11 + 8 unequal charges on the sphere S² with the Coulomb repulsion 1/r

19 classical particles lie on the unit sphere in ℝ³: 11 of kind A with charge q = 1 and 8 of kind B with charge q = 10. A pair at chord distance r has the energy qq′ times 1/r. Enclose the lowest total energy E₀.

Bounds are rounded outwards (lower ones down, upper ones up). Unless stated otherwise, gaps come from the printed bounds, and shares of the gap are rounded so that they add up.

With t = x·y = 1 − r²/2, two unit charges have f(t) = 1/(2 − 2t)^(1/2). The zonal polynomials of S² are P₁ = t, P₂ = (3t² − 1)/2, P₃ = (5t³ − 3t)/2, P₄ = (35t⁴ − 30t² + 3)/8, … By the addition theorem, Σ_ij z_i z_j P_k(t_ij) ≥ 0 for any weights z.

First take z = q. Then any h = Σ c_k P_k ≤ f with c₁, c₂, … ≥ 0 gives E₀ ≥ [8281c₀ − 811h(1)]/2, as Σq = 91 and Σq² = 811. That is the Delsarte–Yudin problem for M = 8281/811 ≈ 10.211 equal particles. If their low multipoles vanished, a particle's partners would have Σ t^j = M⟨t^j⟩ − 1, with the uniform average ⟨t^j⟩, that is −1, 2.4036, −1, 1.0422, −1, … The best h of degree m touches f at the nodes t of their Gauss or Radau rule, with weights w, and proves 405.5 Σ w f. The table uses the unrounded t and w.
m | t (w) | f(t) | lower bound
1 | −0.109 (9.21) | 0.6716 | 2508
2 | −1 (2.2), 0.171 (7.01) | 0.5000, 0.7766 | 2653.9
3 | −0.663 (4.12), 0.341 (5.09) | 0.5483, 0.8710 | 2713.5
4 | −1 (0.62), −0.540 (3.91), 0.370 (4.68) | 0.5000, 0.5698, 0.8910 | 2720.2

A single h touches f at the same t for all pairs, whatever their charges. Instead give pairs of the kinds a and b their own h_ab = c_ab + Σ G_k[a, b] P_k ≤ f. If the matrices G_k are positive semidefinite, each multipole term T_k = ½ Σ_ij q_i q_j G_k[a_i, a_j] P_k(t_ij) is nonnegative, and E is a constant plus Σ_pairs qq′(f − h_ab) + Σ T_k. A certificate of degree 4, checked in interval arithmetic, is
h_AA = 0.83478 + 0.6786 P₁ + 0.4943 P₂ + 0.3877 P₃ + 0.2372 P₄
h_AB = 0.84549 + 0.5711 P₁ + 0.3379 P₂ + 0.1697 P₃ + 0.0574 P₄
h_BB = 0.81481 + 0.4807 P₁ + 0.231 P₂ + 0.0801 P₃ + 0.0139 P₄
The G_k pass an exact positivity test, with determinants 4.8×10⁻⁵, 6.9×10⁻⁶, 0.0023, 2.3×10⁻⁶. The constant is qq′c_ab for each pair, less ½q² Σ_k G_k[a, a] for each particle:
E₀ ≥ 55 × 0.83478 + 880 × 0.84549 + 2800 × 0.81481 − 5.5 × 1.7978 − 400 × 0.8057 = 2739.2442.

Semidefinite programs give the best certificates. The middle columns are the dual optimum's nearest shell with at least 0.05 partners, as t (partners), and are uncertified.
degree | A around A | A around B | B around B | lower bound | seconds
1 | 0.076 (10) | −0.026 (11) | −0.138 (7) | 2510 | 0.09
2 | 0.433 (9.03) | 0.293 (8.02) | 0.122 (5.41) | 2659.2 | 0.1
4 | 0.793 (6.92) | 0.566 (4.07) | 0.276 (4.11) | 2739.29 | 0.2
5 | 0.854 (3.77) | 0.595 (4.33) | 0.266 (4.1) | 2743.84 | 0.2
7 | 0.877 (1.91) | 0.631 (4.31) | 0.268 (3.9) | 2747.53 | 0.3
12 | 0.887 (0.68) | 0.662 (4.19) | 0.27 (3.55) | 2749.72 | 0.6
20 | 0.885 (0.68) | 0.662 (4.2) | 0.271 (3.51) | 2749.73 | 1.2

The best of 800 numerical descents (point group C1) has its nearest pairs in these ranges (up to four in a row).
pairs | t (partners) | energy of all such pairs
A around A | 0.92 to 0.88 (0.91), 0.75 (0.18), 0.67 to 0.66 (0.36), 0.45 to 0.27 (1.27) | 46.68
A around B | 0.71 to 0.51 (4), 0.43 (0.13), 0.33 (0.13), 0.25 to 0.19 (0.75) | 733.06
B around B | 0.32 to 0.24 (3), 0.15 (0.5), −0.08 to −0.18 (1), −0.58 to −0.64 (1) | 1971.21
So 2749.73 ≤ E₀ ≤ 2750.95. Relative to the correlation energy (the 984.1 saved over random positions), the gap is 3.1% with a single h of degree 4, and with matrices 24% at degree 1, 9.3% at 2, 1.2% at 4, 0.72% at 5, 0.35% at 7, 0.12% at 12 and 0.12% at 20.

From unrounded values, the last gap comes from f − h on AB pairs (17%), f − h on BB pairs (12%), T₉ (12%), T₇ (9%) and other terms, each no larger (50% in all). In the degree-20 certificate, the top eigenvectors of G₁, G₂, …, times the charges, weight a B 7.83, 5.96, 3.97, 2.07, 0.43, −0.82, −1.54, −1.65 times as much as an A, against the charge ratio 10.